Choosing moments to bound the energy of an eight-site piece of the triangular lattice in the attractive Hubbard model

The sites, with one orbital each, lie on a triangular grid:

 1   2   3   4
   5   6       7   8

The 10 nearest-neighbour bonds are 1–2–3–4, 5–6, 7–8, 1–5, 2–5, 2–6, 3–6 and 4–7. The Hamiltonian is H = −t Σ hᵢⱼ + U Σ nᵢ↑nᵢ↓, where hᵢⱼ = Σσ (c†ᵢσ cⱼσ + h.c.) hops along a bond. Here t = 1 and U = −6, so energies are in units of t.

E₀ is the lowest energy of this finite lattice model with four electrons. Which of 10 families of constraints raise a lower bound on it most?

Bounds are rounded outwards (lower ones down, upper ones up), and in the table of candidates, shares between 1.5% and 2% are rounded down. Unless stated otherwise, gaps and percentages come from the printed numbers.

The one-electron levels are −2.988, −1.567, −0.768, 0, 0.591, 1.267, 1.554 and 1.912, so four free electrons close a shell below a gap of 0.799, at a total of −9.11. With the interaction, the best determinant found gives E₀ ≤ −14.4001, and a Lanczos vector of spin 0 over 784 determinants gives E₀ ≤ −15.4876. Their difference, 1.0875, serves as the correlation energy.

A ground state makes the matrix ⟨A†B⟩ positive semidefinite for A, B in any list of operators, and has ⟨A†(Σnᵢ − 4)⟩ = 0, so the least ⟨H⟩ under these conditions is a lower bound. The first list has 1, cᵢσ, nᵢ, nᵢ↑nᵢ↓, cᵢ↑cᵢ↓, the spins Sᵢ and their adjoints. Averaging over spin rotations leaves 212 unknown moments, and the bound is −21.1104, which up to rounding is the free value plus U for two pairs. No state has the optimal moments found. They make site 2 empty, single and double with probabilities p₀ = 0.691, p₁ = 0.000 and p₂ = 0.309, for which Cauchy–Schwarz limits √(⟨h₁₂⟩² + ⟨h₂₃⟩² + ⟨h₂₅⟩² + ⟨h₂₆⟩²) to √(8p₁)(√p₀ + √p₂) = 0.00, yet they have √(0.811² + 0.731² + 1.069² + 1.021²) = 1.84.

At site 3 the equations of motion are
  [c₃↑, H] = −c₂↑ − c₄↑ − c₆↑ − 6n₃↓c₃↑,
  [n₃↓c₃↑, H] = −6n₃↓c₃↑ − (n₃↓c₂↑ − S⁻₃c₂↓ + c†₂↓c₃↑c₃↓) − (n₃↓c₄↑ − S⁻₃c₄↓ + c†₄↓c₃↑c₃↓) − (n₃↓c₆↑ − S⁻₃c₆↓ + c†₆↓c₃↑c₃↓).
They suggest some of these 10 candidates, each taken together with adjoints, spin-rotated images and i ↔ j:
- Hubbard operators: nᵢ↓cᵢ↑ on the 8 sites
- hops: Σσ c†ᵢσ cⱼσ on the 10 bonds
- spin-flip hops: c†ᵢ↑cⱼ↓ on the 10 bonds
- spin-dressed electrons: Sᶻᵢcⱼ↑ + S⁻ᵢcⱼ↓ on the 10 bonds
- pair-dressed holes: c†ⱼ↓cᵢ↑cᵢ↓ on the 10 bonds
- spin-3/2 operators: S⁺ᵢcⱼ↓ on the 10 bonds
- electron triples: cᵢ↑cᵢ↓cⱼ↑ on the 10 bonds
- distant spin dressings: Sᶻᵢcₖ↑ + S⁻ᵢcₖ↓ on the 7 pairs i, k two bonds apart
- distant charge dressings: nᵢcₖ↑ on the 7 pairs i, k two bonds apart
- three-site density matrices: ρ ⪰ 0 on the 12 connected triples

Each round tries every candidate left. The table gives the share of the remaining gap that it closes, and the best is kept. A row ends when its family is kept. We stop after six rounds. Figures for sets whose bounds aren't printed use unrounded values.

candidate | round 1 | round 2 | round 3 | round 4 | round 5 | round 6
Hubbard operators | 91%
hops | 70% | 0.5% | 14% | 1% | 0% | 0%
spin-flip hops | 74% | 1% | 30% | 13% | 2% | 1%
spin-dressed electrons | 68% | 30% | 38% | 41%
pair-dressed holes | 0% | 28% | 58%
spin-3/2 operators | 0% | 0% | 22% | 5% | 2% | 3%
electron triples | 0% | 0% | 0.4% | 1.7% | 1% | 1%
distant spin dressings | 16% | 15% | 7% | 15% | 23%
distant charge dressings | 0% | 18% | 14% | 18% | 18% | 22%
three-site density matrices | 90% | 55%

round | added | moments | largest block | seconds for the kept set | E₀ ≥ | gap/correlation energy
1 | Hubbard operators | 296 | 16 | 0.06 | −15.9657 | 44%
2 | three-site density matrices | 1112 | 16 | 1.4 | −15.7032 | 20%
3 | pair-dressed holes | 1352 | 36 | 1.8 | −15.5789 | 8.4%
4 | spin-dressed electrons | 1800 | 56 | 3.7 | −15.5418 | 5.0%
5 | distant spin dressings | 2312 | 70 | 6.4 | −15.5292 | 3.8%
6 | distant charge dressings | 2928 | 84 | 14 | −15.5199 | 3.0%

The pair-dressed holes work together with the Hubbard operators: they raise the bound by under 0.001 in round 1, but by 0.135 in round 2. Once the Hubbard operators are in, the gain from three-site density matrices falls from 5.082 to 0.2625. Leaving one family out of the final set multiplies its gap by 3.5 (Hubbard operators), 3.5 (three-site density matrices), 3.1 (pair-dressed holes), 1.90 (spin-dressed electrons), 1.39 (distant spin dressings) and 1.29 (distant charge dressings).

Here are some uncertified moments of the optima found, beside the trial state's. Spin correlations are left out where the energy needn't fix them yet.

moment | round 1 | round 2 | round 6 | trial state
⟨n₁⟩ | 0.295 | 0.331 | 0.232 | 0.198
⟨n₂⟩ | 0.765 | 0.678 | 0.743 | 0.767
⟨n₃⟩ | 0.597 | 0.641 | 0.395 | 0.326
⟨n₄⟩ | 0.647 | 0.722 | 0.764 | 0.764
⟨n₅⟩ | 0.544 | 0.547 | 0.483 | 0.469
⟨n₁↑n₁↓⟩ | 0.096 | 0.118 | 0.072 | 0.055
⟨n₂↑n₂↓⟩ | 0.285 | 0.237 | 0.266 | 0.275
⟨n₃↑n₃↓⟩ | 0.230 | 0.251 | 0.136 | 0.105
⟨n₄↑n₄↓⟩ | 0.274 | 0.303 | 0.328 | 0.329
⟨n₅↑n₅↓⟩ | 0.198 | 0.198 | 0.164 | 0.156
⟨h₁₂⟩ | 0.662 | 0.602 | 0.593 | 0.596
⟨h₁₅⟩ | 0.620 | 0.612 | 0.500 | 0.477
⟨h₂₃⟩ | 0.701 | 0.670 | 0.601 | 0.585
⟨h₂₅⟩ | 0.860 | 0.855 | 0.880 | 0.902
⟨h₂₆⟩ | 0.828 | 0.802 | 0.846 | 0.867
⟨S₁·S₂⟩ | – | −0.031 | −0.029 | −0.030
⟨S₁·S₅⟩ | – | −0.036 | −0.025 | −0.023
⟨S₂·S₃⟩ | – | −0.034 | −0.029 | −0.028
⟨S₂·S₅⟩ | – | −0.051 | −0.051 | −0.052

The mean occupations per one-electron orbital, each rounded on its own, are:

level | round 1 | round 2 | round 6 | trial state
−2.988 | 1.740 | 1.694 | 1.646 | 1.640
−1.567 | 1.125 | 1.151 | 1.270 | 1.302
−0.768 | 0.468 | 0.472 | 0.321 | 0.287
0.000 | 0.217 | 0.189 | 0.205 | 0.206
0.591 | 0.200 | 0.137 | 0.153 | 0.153
1.267 | 0.142 | 0.143 | 0.176 | 0.192
1.554 | 0.057 | 0.088 | 0.095 | 0.092
1.912 | 0.053 | 0.127 | 0.134 | 0.129

With the multipliers checked in interval arithmetic, the families kept give −15.5199 ≤ E₀ ≤ −15.4876. For other values of U, here is the bracket with the first list and Hubbard operators, and the share of it that one more family closes.

U | −8 | −2 | 1 | 2 | 4 | 8 | 16
E₀ ≤ | −18.686 | −10.546 | −8.633 | −8.270 | −7.770 | −7.232 | −6.791
E₀ ≥ | −19.161 | −10.737 | −8.699 | −8.464 | −8.193 | −7.954 | −7.812
hops | 1% | 0% | 0% | 0% | 0% | 0% | 0%
spin-flip hops | 1% | 0% | 0% | 0.2% | 0.4% | 0.3% | 0%
spin-dressed electrons | 24% | 59% | 78% | 77% | 74% | 72% | 72%
pair-dressed holes | 28% | 29% | 40% | 36% | 27% | 19% | 12%
spin-3/2 operators | 0% | 0% | 0% | 0% | 0% | 0% | 0%
electron triples | 0% | 0% | 0% | 0% | 0% | 0% | 0%
distant spin dressings | 9% | 26% | 38% | 36% | 30% | 22% | 14%
distant charge dressings | 14% | 20% | 25% | 22% | 16% | 11% | 7%
three-site density matrices | 53% | 59% | 73% | 74% | 74% | 74% | 74%